Temple and Schur bounds for Ni₅ as a cubane with a dangling site

All 5 sites are Ni²⁺ (s = 1). H = Σ J Sᵢ·Sⱼ over 7 bonds (model values, cm⁻¹):
J = 22 on 2–3
J = 12 on 1–2, 1–3, 1–4, 2–4
J = 10 on 3–4
J = −4 on 4–5
Bound E(S), the lowest energy of total spin S, and find the ground state's spin.

Bounds are rounded outwards (lower ones down, upper ones up), and the squared elements w and the terms of Schur's sum are rounded up. Errors and differences come from the printed numbers.

With S(…) summing spins, H is H₀ = 22 S₂·S₃ + 12 S₁·S(2,3) + 12 S(1,2,3)·S₄ plus V = −2 S₃·S₄ − 4 S₄·S₅. If S(2,3), S(1,2,3) and S(1,2,3,4) have spins a, b and c, H₀ has Kambe's levels ε = 5 a(a+1) + 6 c(c+1) − 68. Piece by piece,
  −2 S₃·S₄ ≥ −2×1×1 = −2
  −4 S₄·S₅ ≥ −4×1×1 = −4
So V ≥ −2 − 4 = −6.

By Weyl, a sector's nth level is at least its nth ε − 6; ρ is this bound for n = 2. Its first Kambe state has ⟨H⟩ = η ≥ E, where each bond of V adds J × projection factors × the dot product of the groups it joins. V's squared elements w to other states follow from 6j symbols, and only nonzero ones are listed. Temple gives E ≥ η − Σw/(ρ − η) if η < ρ. The Schur complement gives E ≥ L if L < ρ and Σ w/(ε − 6 − L) ≤ η − L.

S = 1, 15 multiplets: (a, b, c) = (0, 1, 0) at ε = −68, (1, 1, 0) at −58, (0, 1, 1) at −56, (1, 0, 1) at −46, …
  η = −68 + 0 + 0 = −68, and ρ = −64.
  To (1, 1, 0) at −58: w = 2²×4/3 < 5.334
  To (0, 1, 1) at −56: w = 4²×4/3 < 21.34
  Temple: E ≥ −68 − 26.674/4 ≥ −74.67, worse than Weyl's −74.
  Schur: L = −71.1 works, as 5.334/7.1 + 21.34/9.1 ≤ 0.752 + 2.346 = 3.098 ≤ 3.1.

S = 2, 15 multiplets: (a, b, c) = (0, 1, 1) at ε = −56, (1, 0, 1) at −46, (1, 1, 1) at −46, (1, 2, 1) at −46, …
  η = −56 + 0 − 4×(1/2) = −58, and ρ = −52.
  To (1, 0, 1) at −46: w = 2²×4/9 < 1.778
  To (1, 1, 1) at −46: w = 2²×1/3 < 1.334
  To (1, 2, 1) at −46: w = 2²×5/9 < 2.223
  To (0, 1, 2) at −32: w = 4²×3/4 = 12
  Temple: E ≥ −58 − 17.335/6 ≥ −60.89.
  Schur: L = −59.3 works, as 1.778/7.3 + 1.334/7.3 + 2.223/7.3 + 12/21.3 ≤ 0.244 + 0.183 + 0.305 + 0.564 = 1.296 ≤ 1.3.

S = 0, 6 multiplets: (a, b, c) = (0, 1, 1) at ε = −56, (1, 0, 1) at −46, (1, 1, 1) at −46, (1, 2, 1) at −46, …
  η = −56 + 0 − 4×(1/2)×(−2) = −52, and ρ = −52.
  To (1, 0, 1) at −46: w = 2²×4/9 < 1.7778
  To (1, 1, 1) at −46: w = 2²×1/3 < 1.3334
  To (1, 2, 1) at −46: w = 2²×5/9 < 2.2223
  Temple fails, as η ≥ ρ.
  Schur: L = −54.31 works, as 1.7778/2.31 + 1.3334/2.31 + 2.2223/2.31 ≤ 0.7697 + 0.5773 + 0.9621 = 2.3091 ≤ 2.31.

Diagonalization certifies −69.84656 ≤ E(1) ≤ −69.84655. Errors from that upper end, relative to η − E ≈ −68 + 69.84655 = 1.84655, with Schur and Ritz keeping the lowest Kambe states exactly:
  Weyl: ≥ −74 (225%)
  Temple: ≥ −74.67 (261%)
  1 state: ≥ −71.1 (68%), ≤ −68 (100%)
  2 states: ≥ −70.84 (54%), ≤ −68.46 (75%)
  3 states: ≥ −69.883 (2.0%), ≤ −69.770 (4.1%)
  6 states: ≥ −69.8518 (0.28%), ≤ −69.832 (0.79%)
  10 states: ≥ −69.84664 (<0.01%), ≤ −69.84616 (0.021%)
Second-order perturbation theory, −68 − 5.334/10 − 21.34/12 ≈ −70.31, is too low by 25% of η − E.

For other spins Weyl gives E(3) ≥ −38 from (0, 1, 2), E(4) ≥ 8 from (1, 2, 3), E(5) ≥ 76 from (2, 3, 4). So S = 1 is lowest, by between −59.3 + 69.84655 = 10.54655 and −58 + 69.84656 = 11.84656 cm⁻¹.